Proving Temple's hypothesis for ¹Σ⁺, ³Σ⁺ and ³Π in NHe⁷⁺ at R = 1.5 bohr

Two electrons move in the continuum around fixed nuclei: N and He are a distance R apart, where R = 1.5. In atomic units Ĥ = h₁ + h₂ + 1/r₁₂, with h = −∇²/2 − 7/r_N − 2/r_He. Energies omit the nuclear repulsion, 14/1.5 ≈ 9.333. The point group is C∞v, of whose rotations about the z axis only multiples of 45° are used to sort the states. In each of the sectors ¹Σ⁺ (totally symmetric), ³Σ⁺ and ³Π (transforming like x), the levels are E₀ ≤ E₁ ≤ …, with each multiplet counted once. How much repulsion must a bound on E₁ keep for Temple's inequality to bound E₀?

Bounds are rounded outwards (lower ones and ρ down, upper ones up). Gaps and widths come from the printed numbers, and the gaps are rounded up.

For a normalized ψ of K symmetrized correlated Gaussians, λ = ⟨Ĥ⟩ is an upper bound and r = (Ĥ − λ)ψ is the residual. If λ < ρ ≤ E₁, then (Ĥ − E₀)(Ĥ − ρ) ≥ 0, which gives Temple's E₀ ≥ λ − ‖r‖²/(ρ − λ). Even with half its kinetic energy, h is certified to stay above −54. So with T the electrons' kinetic energy and any s > 0, Ĥ + c ≥ (T + s)/2 for c = 108 + s/2. Dividing the product by Ĥ + c discounts the residual's short wavelengths, and gives the weighted bound E₀ ≥ λ − μ(ρ + c)/(ρ − λ) for a certified μ ≥ 2⟨r|(T + s)⁻¹|r⟩. Both norms are rounded up far enough to cover the rounding of λ.

The states of h below −3.3 are counted by the eigenvalues above 1 of its Birman–Schwinger kernel. Expanding that in 1300 Sturmians, with a bound on the rest, shows that eigenvalue number 15 is at most 0.954, so there are only 14: 6×σ + 3×π + δ. Gaussian orbitals |i⟩ approximate those, and 6×σ + 3×π + δ more, marked °, allow for correlation. Bounds on their residuals prove h ≥ Σ eᵢ|i⟩⟨i| − 3.3(1 − P), where P projects on all 28. These are the main ones used below, with their radius about the centre of charge, their mean inverse distance from each kind of centre (which shows where they sit) and their e:

orbital | √⟨r²⟩ | ⟨1/r_N⟩ | ⟨1/r_He⟩ | e
1σ | 0.414 | 7.00 | 0.67 | −25.839
2σ | 0.789 | 1.55 | 1.18 | −8.096
1π | 0.825 | 1.76 | 0.65 | −7.406
3σ | 1.05 | 1.78 | 0.52 | −7.152
4σ | 1.2 | 1.01 | 2.04 | −5.829
2π | 1.4 | 0.84 | 0.85 | −4.229
3π | 1.8 | 0.82 | 0.45 | −3.591
6σ | 2.1 | 0.82 | 0.37 | −3.443
7σ° | 1.2 | 1.52 | 0.87 | −2.438
4π° | 1.4 | 1.46 | 0.59 | −1.542
9σ° | 1.5 | 1.58 | 0.77 | −0.835
5π° | 0.98 | 1.99 | 0.68 | −0.317
10σ° | 1.1 | 1.62 | 1.78 | −0.158
11σ° | 0.55 | 5.43 | 0.72 | 10.795
6π° | 0.57 | 5.01 | 0.66 | 12.874
12σ° | 0.55 | 11.30 | 0.65 | 19.685

Without repulsion a configuration has its bare energy, the sum of its e. A state with an electron outside P is only known to lie above −25.839 − 3.3 = −29.139, a ceiling on every bound from these orbitals. Bazley's projection restores part of the repulsion: by Cauchy–Schwarz, 1/r₁₂ is at least the operator that is (Q r₁₂ Q)⁻¹ on a set Q of configurations and 0 elsewhere, so that replacement lowers every level. A bound is set either by an eigenvalue of the matrix inside Q or by something left outside. Q starts from the lowest two configurations. Each later step adds the lowest one outside if that holds the bound down, and otherwise the one that gains most at that step. The first few give a certificate: with their bare energies D on a diagonal and a rounded matrix M ≥ Q r₁₂ Q, completing squares in D + M⁻¹ − x leaves as many negative ones as there are eigenvalues below x. That is done with the exact M⁻¹ and shown rounded, without terms under 0.0005, and rounding M and x can leave it a little below the table's row for the same configurations. The conclusions use each table's last row, and not these short certificates. Each table also shows how far below λ the two bounds on E₀ fall with that ρ, rounded up.

¹Σ⁺ has 12·13/2 (σ⊗σ) + 6·7/2 (π⊗π) + 2·3/2 (δ⊗δ) = 102 configurations. With K = 64 (2.2 s), λ = −47.4500424, ‖r‖² = 16.5, s = 20, c = 118 and μ = 8.79×10⁻⁶.

added to Q | its bare energy | ρ set by | ρ | ρ − λ | Temple gap | weighted gap
nothing |  | 1σ 2σ | −33.935 | 13.5150424 | 1.23 | 0.0000547
(1σ)² | −25.839 − 25.839 = −51.678 | 1σ 2σ | −33.935 | 13.5150424 | 1.23 | 0.0000547
1σ 2σ | −25.839 − 8.096 = −33.935 | 1σ 3σ | −32.991 | 14.4590424 | 1.15 | 0.0000517
1σ 3σ | −25.839 − 7.152 = −32.991 | Q's matrix | −32.808 | 14.6420424 | 1.13 | 0.0000512
1σ 4σ | −25.839 − 5.829 = −31.668 | Q's matrix | −32.750 | 14.7000424 | 1.13 | 0.0000510
1σ 7σ° | −25.839 − 2.438 = −28.277 | Q's matrix | −32.721 | 14.7290424 | 1.13 | 0.0000509
1σ 11σ° | −25.839 + 10.795 = −15.044 | Q's matrix | −32.694 | 14.7560424 | 1.12 | 0.0000509
all 102 |  | Q's matrix | −32.600 | 14.8500424 | 1.12 | 0.0000506

Dropping the repulsion already gives ρ > λ. For the first three, with x = −32.809:

rows of M | rows of M⁻¹, to four decimals | diagonal of D + M⁻¹ − x
0.313  −0.054  −0.070 | 3.2863  0.1780  0.2714 | −15.5827
−0.054  0.898  0.065 | 0.1780  1.1298  −0.0757 | 0.0038
−0.070  0.065  0.805 | 0.2714  −0.0757  1.2720 | 1.0900

The quadratic form is about −15.583(v₁ − 0.011v₂ − 0.017v₃)² + 1.095(v₃ − 0.066v₂)² + 0.0010v₂². Outside Q nothing is below 1σ 4σ at −31.668, so E₁ ≥ −32.809, against the table's −32.808.

³Σ⁺ has 12·11/2 (σ⊗σ) + 6·5/2 (π⊗π) + 2·1/2 (δ⊗δ) = 82 configurations. With K = 256 (21 s), λ = −32.69545, ‖r‖² = 10.7, s = 20, c = 118 and μ = 1.30×10⁻⁵.

added to Q | its bare energy | ρ set by | ρ | ρ − λ | Temple gap | weighted gap
nothing |  | 1σ 3σ | −33.00 | −0.30455 | no bound | no bound
1σ 2σ | −25.839 − 8.096 = −33.935 | Q's matrix | −32.85 | −0.15455 | no bound | no bound
1σ 3σ | −25.839 − 7.152 = −32.991 | Q's matrix | −31.78 | 0.91545 | 11.7 | 0.00123
1σ 6σ | −25.839 − 3.443 = −29.282 | Q's matrix | −31.74 | 0.95545 | 11.2 | 0.00118
1σ 9σ° | −25.839 − 0.835 = −26.674 | Q's matrix | −31.69 | 1.00545 | 10.7 | 0.00112
1σ 12σ° | −25.839 + 19.685 = −6.154 | Q's matrix | −31.68 | 1.01545 | 10.6 | 0.00111
1σ 10σ° | −25.839 − 0.158 = −25.997 | 1σ 4σ | −31.67 | 1.02545 | 10.5 | 0.00110
all 82 |  | Q's matrix | −31.62 | 1.07545 | 9.95 | 0.00105

In this order it takes two configurations to lift ρ above λ. For the first three, with x = −31.738:

rows of M | rows of M⁻¹, to four decimals | diagonal of D + M⁻¹ − x
0.922  −0.054  −0.010 | 1.0892  0.0755  0.0162 | −1.1078
−0.054  0.829  −0.233 | 0.0755  1.2581  0.1670 | 0.0051
−0.010  −0.233  1.760 | 0.0162  0.1670  0.5904 | 3.0464

The quadratic form is about 3.046(v₃ + 0.005v₁ + 0.055v₂)² − 1.108(v₁ − 0.067v₂)² + 0.0010v₂². Outside Q nothing is below 1σ 4σ at −31.668, so E₁ ≥ −31.738.

³Π has 12·6 (σ⊗π) + 6·2 (π⊗δ) = 84 configurations. With K = 128 (7.3 s), λ = −31.72431, ‖r‖² = 15.5, s = 20, c = 118 and μ = 5.04×10⁻⁵. This ψ also reaches ³Φ, which Bazley's bound puts above −29.139.

added to Q | its bare energy | ρ set by | ρ | ρ − λ | Temple gap | weighted gap
nothing |  | 1σ 2π | −30.068 | 1.65631 | 9.36 | 0.00268
1σ 1π | −25.839 − 7.406 = −33.245 | 1σ 2π | −30.068 | 1.65631 | 9.36 | 0.00268
1σ 2π | −25.839 − 4.229 = −30.068 | 1σ 3π | −29.430 | 2.29431 | 6.76 | 0.00195
1σ 3π | −25.839 − 3.591 = −29.430 | Q's matrix | −29.374 | 2.35031 | 6.60 | 0.00191
1σ 4π° | −25.839 − 1.542 = −27.381 | Q's matrix | −29.334 | 2.39031 | 6.49 | 0.00187
1σ 5π° | −25.839 − 0.317 = −26.156 | Q's matrix | −29.317 | 2.40731 | 6.44 | 0.00186
1σ 6π° | −25.839 + 12.874 = −12.965 | Q's matrix | −29.313 | 2.41131 | 6.43 | 0.00186
all 84 |  | Q's matrix | −29.302 | 2.42231 | 6.40 | 0.00185

Dropping the repulsion already gives ρ > λ. For the first three, with x = −29.375:

rows of M | rows of M⁻¹, to four decimals | diagonal of D + M⁻¹ − x
0.765  −0.141  −0.195 | 1.3688  0.1188  0.1559 | −2.5012
−0.141  1.480  0.110 | 0.1188  0.6894  −0.0323 | −0.0036
−0.195  0.110  1.628 | 0.1559  −0.0323  0.6351 | 0.5801

The quadratic form is about −2.501(v₁ − 0.048v₂ − 0.062v₃)² + 0.590(v₃ − 0.042v₂)² + 0.0010v₂². Outside Q nothing is below the ceiling at −29.139, so E₁ ≥ −29.375, against the table's −29.374.

Below, E₀ is enclosed by λ and the smallest gap. Separate Ritz calculations bound E₁ from above. The width of E₀'s enclosure is given relative to the ionization energy (the ion's ground energy, from a separate trial function, less this level's upper bound: −25.834 + 47.450 = 21.616 for ¹Σ⁺, −25.834 + 32.695 = 6.861 for ³Σ⁺, −25.834 + 31.724 = 5.890 for ³Π).

sector | leading configurations of E₀ → E₁ (uncertified) | E₀ | width | E₁ | E₁ − E₀
¹Σ⁺ | (1σ)² (over 99%) → 1σ 2σ (93%) | [−47.4500930, −47.4500424] | 0.00023% | [−32.6, −32.562] | [14.850, 14.889]
³Σ⁺ | 1σ 2σ (96%) → 1σ 3σ (97%) | [−32.69650, −32.69545] | 0.015% | [−31.62, −31.593] | [1.075, 1.104]
³Π | 1σ 1π (98%) → 1σ 2π (99%) | [−31.72616, −31.72431] | 0.031% | [−29.302, −29.247] | [2.422, 2.480]

The second Ritz value of ψ's Gaussians, −31.633 in ¹Σ⁺ and −29.215 in ³Π, is above E₁ and would be a false ρ. The lowest triplet is ³Σ⁺, as the same methods give ³Π ≥ −31.72616 and at least −29.139 in every other sector.